Weighted clusters for a compass-type model on a four-coordinated trigonal net, K = (0.2, 1)

Spins 1/2 with Pauli matrices σ = (X, Y, Z) sit on an infinite four-coordinated trigonal net. Its 3D cell has six sites (A1 to A6), and A4(−1,1,−1) is A4 shifted by (−1,1,−1) cells. Each cell's twelve bonds form two symmetry classes:
class 1, K₁ = 0.2: x-bonds A1–A4, A1–A4(−1,1,−1), A2–A3, A2–A3(−1,1,1), A5–A6, A5–A6(1,1,−1) (making chains)
class 2, K₂ = 1: y-bonds A1–A2, A1–A2(0,0,−1), A3–A5, A3–A5(0,−1,0), A4–A6, A4–A6(1,0,0) (making chains)
H = Σ K σᵞᵢσᵞⱼ counts each bond once. Here γ is the bond's own axis. Bound the ground-state energy per site, e.

Bounds are rounded outwards (lower ones down, upper ones up), and a tiny safety margin can shift even round values. Gaps and percentages come from the printed numbers.

Let k₁, k₂ be the means of ⟨σᵞσᵞ⟩ over each class. Then e = 0.2 k₁ + k₂. A site's half of its bonds splits by axis into anticommuting sums, with norms (0.2, 1) at A1. Their squares add, so e ≥ −√(0.2² + 1²) ≥ −1.0199.

Any state bounds e from above. These repeat a unit along the given cell vectors, perhaps with commuting or disjoint gates on top, so that interval arithmetic can evaluate them on the infinite lattice.
optimized unit | repeated by | e ≤
six unentangled spins | (1,0,0) (0,1,0) (0,0,1) | −1 + 10⁻⁶
six spins with 12 commuting gates exp(−iθSᶻSᶻ), one a bond, in local axes | (1,0,0) (0,1,0) (0,0,1) | −1.0049
one 12-site and one 6-site cluster | (1,1,−1) (1,−1,0) (0,1,1) | −1.0002
one 12-site and one 6-site cluster joined by three 4-site and one 2-site gate | (1,1,−1) (1,−1,0) (0,1,1) | −1.0005

For Anderson's cluster bound, spread one cell's total couplings, 1.2 for k₁ and 6 for k₂, over the matching terms in a cluster, to make an operator W. Averaged over its symmetry copies, ⟨W⟩ = 6e in the ground state, so e ≥ λ/6 for its lowest eigenvalue λ. The weights can be tuned, and other terms added with weights that cancel over equivalent places, since neither changes that average. These are five of 35 clusters tried with tuned weights, each the best trade-off of bound and simplicity in its size range, except IV, picked as a weaker contrast:
I, a hexagon: A1, A2, A3, A5, A6, A4
II, a class-1 bond with four of its six neighbours and two further sites: A1, A4, A2, A6, A1(1,−1,1), A4(−1,1,−1), A3, A5
III, a class-2 bond with its six neighbours and two further sites: A1, A2, A3, A4, A1(0,0,1), A2(0,0,−1), A3(−1,1,1), A4(−1,1,−1), A5, A6
IV, an octagon with two of its 16 neighbours and one further site: A1, A4, A6(1,0,0), A4(1,0,0), A1(1,0,0), A4(0,1,−1), A6(0,1,−1), A4(−1,1,−1), A6, A6(1,1,−1), A5
V, A1 with its four neighbours and eight further sites: A1, A2, A2(0,0,−1), A4, A4(−1,1,−1), A3, A3(−1,1,0), A6, A6(0,1,−1), A1(0,0,1), A1(0,0,−1), A5, A5(−1,0,0)

The table has certified lower bounds on e, with the number of free weights in brackets. The gap is from a row's best bound to the best trial state's energy, relative to that energy's magnitude, 1.0049.
cluster | sites | bonds by class | equal weights | tuned weights | added pair terms | added four-site terms | gap | seconds
I | 6 | 3+3 | −1.0111 | none free | none free | none free | 0.62% | 0.1
II | 8 | 5+3 | −1.0094 | −1.0077 (3) | −1.0077 (18) | not run | 0.28% | 0.3
III | 10 | 5+5 | −1.0088 | −1.0058 (4) | −1.0058 (27) | not run | 0.090% | 0.8
IV | 11 | 6+6 | −1.0167 | −1.0111 (4) | −1.0102 (39) | not run | 0.53% | 8
V | 13 | 6+8 | −1.0104 | −1.0070 (5) | −1.0067 (57)* | not run | 0.18% | 61
A * marks a search that stopped early. On III, tuned weights close 77% of the gap from −1.0088 and added pair terms none. The 10 sites of III beat the 11 of IV by 0.0044.

Number the sites of II from 1 to 8. Each row's terms share its weight evenly.
for | terms | equal weight | mean in a ground state of that W | tuned weight
k₁ | 1–2 | 0.24 | −0.081 | 0.4
k₁ | 1–6, 2–5 | 0.48 | −0.136 | 0.4
k₁ | 3–7, 4–8 | 0.48 | −0.068 | 0.4
k₂ | 1–3, 2–4 | 4 | −0.987 | 5.6
k₂ | 7–8 | 2 | −0.996 | 0.4
Equal weights let k₁ be −0.136 on 1–6 but −0.068 on the equivalent 3–7. Tuning gives these two terms the weights 0.20 and 0.20, and both means become −0.082 in a mixture of the tuned W's lowest states. With these rounded weights, interval Cholesky factorization proves W ≥ −6.0461, so e ≥ −1.0077.

The best lower bound is the table's entry for III with tuned weights, whose certificate isn't printed. So −1.0058 ≤ e ≤ −1.0049. Diagonalizing 12 sites with periods (1,−1,0) (0,1,1) (0,1,−1) gives an uncertified −1.0051.

Retuning cluster III, without added terms, at other values of K₁ gives these bounds, beside its uncertified means:
K₁ | e ≥ | k₁ | k₂
−0.4 | −1.0268 | 0.16 | −0.96
−0.2 | −1.0058 | 0.06 | −0.99
0 | −1.0001 | 0.00 | −1.00
0.4 | −1.0268 | −0.16 | −0.96
0.6 | −1.0711 | −0.30 | −0.89
1 | −1.2608 | −0.65 | −0.61
Used as a trial state at another K₁, the original ground state has energy e + (k₁)(K₁ − 0.2), which can't be below that row's bound. Since e ≤ −1.0049, K₁ = 0.4 gives k₁ ≥ (−1.0268 + 1.0049)/0.2 ≥ −0.110 and K₁ = 0 gives k₁ ≤ (−1.0001 + 1.0049)/(−0.2) ≤ −0.024.